Six impenetrable particles of unequal masses

Point particles of masses 1, 3, 6, 3, 3 and 6 keep that order in a hard box of length 1. H = −Σ(1/mᵢ)∂ᵢ², and ψ vanishes at every contact, so this is a billiard in a 6-simplex. Bound its ground energy E, in units of π².

Bounds are rounded outwards (lower ones down, upper ones up). Percentages come from the printed bounds.

Equal masses m are free fermions with E = 91/m, and adding mass lowers E, so 91/6 ≤ E ≤ 91.

Let s₀, …, s₆ be the gaps. Their product φ is positive, and its local energy Hφ/φ, whose minimum is a lower bound (Barta), is 2/(s₀s₁) + 2/(3s₁s₂) + 1/(3s₂s₃) + 2/(3s₃s₄) + 2/(3s₄s₅) + 1/(3s₅s₆). Apply AM–GM with the weights (8, 3, 3, 4, 4, 4)/26. The resulting monomial is least at s = (8, 11, 6, 7, 8, 8, 4)/52, so π²E ≥ 8×26³/(4⁴·6⁶·7⁷·8³²·9³·11¹¹·12⁸·18³·24⁴)^(1/26), or E ≥ 20.07.

Dropping the kinetic energy of every (k + 1)-th particle turns it into a wall that may stand anywhere. A block between walls costs e/length², and by Hölder the blocks together cost at least (Σ∛e)³. Unequal blocks are triangles and tetrahedra, certified by finite elements. Their e and all cube roots are rounded down.

k | frozen particles | blocks' masses and e | cost
1 | 1, 3, 5 | (3) 1/3; (3) 1/3; (6) 1/6 | (0.693 + 0.693 + 0.550)³ ≥ 7.256
1 | 2, 4, 6 | (1) 1; (6) 1/6; (3) 1/3 | (1 + 0.550 + 0.693)³ ≥ 11.28
2 | 1, 4 | (3, 6) 1.214; (3, 6) 1.214 | (1.066 + 1.066)³ ≥ 9.690
2 | 2, 5 | (1) 1; (6, 3) 1.214; (6) 1/6 | (1 + 1.066 + 0.550)³ ≥ 17.90
2 | 3, 6 | (1, 3) 3.111; (3, 3) 5/3 | (1.459 + 1.185)³ ≥ 18.48
3 | 1, 5 | (3, 6, 3) 3.907; (6) 1/6 | (1.575 + 0.550)³ ≥ 9.595
3 | 2, 6 | (1) 1; (6, 3, 3) 3.752 | (1 + 1.553)³ ≥ 16.63
3 | 3 | (1, 3) 3.111; (3, 3, 6) 3.752 | (1.459 + 1.553)³ ≥ 27.32
3 | 4 | (1, 3, 6) 6.090; (3, 6) 1.214 | (1.826 + 1.066)³ ≥ 24.18

Each particle moves in k of its k + 1 rows, so E ≥ 7.256 + 11.28 ≥ 18.53, E ≥ (9.690 + 17.90 + 18.48)/2 ≥ 23.03 and E ≥ (9.595 + 16.63 + 27.32 + 24.18)/3 ≥ 25.90. From above, try Πsᵃ, with a power a for each gap.

gap | adjacent Σ1/m | a | Σ(1/m)/(2a − 1) | mean s
s₀ | 1 | 3/2 | 1/2 | 4/26 = 0.154
s₁ | 1 + 1/3 = 4/3 | 7/4 | 8/15 | 4.5/26 = 0.173
s₂ | 1/3 + 1/6 = 1/2 | 5/4 | 1/3 | 3.5/26 = 0.135
s₃ | 1/6 + 1/3 = 1/2 | 5/4 | 1/3 | 3.5/26 = 0.135
s₄ | 1/3 + 1/3 = 2/3 | 3/2 | 1/3 | 4/26 = 0.154
s₅ | 1/3 + 1/6 = 1/2 | 5/4 | 1/3 | 3.5/26 = 0.135
s₆ | 1/6 | 1 | 1/6 | 3/26 = 0.115

With Σ(2a + 1) = 26 and the fourth column's sum, Dirichlet's integral gives π²E ≤ 25×24×(38/15)/4. A polynomial factor improves on it:

degree | terms | E ≤ | excess over 27.32 | time
0 | 1 | 38.51 | 41% | 6 ms
1 | 7 | 37.47 | 37% | 6 ms
2 | 28 | 34.70 | 27% | 8 ms
3 | 84 | 33.92 | 24% | 20 ms

So 27.32 ≤ E ≤ 33.92, where the lower bound is the cost of freezing particle 3, since each row is a bound by itself. The last trial state has the mean gaps (0.167, 0.186, 0.137, 0.134, 0.147, 0.133, 0.096).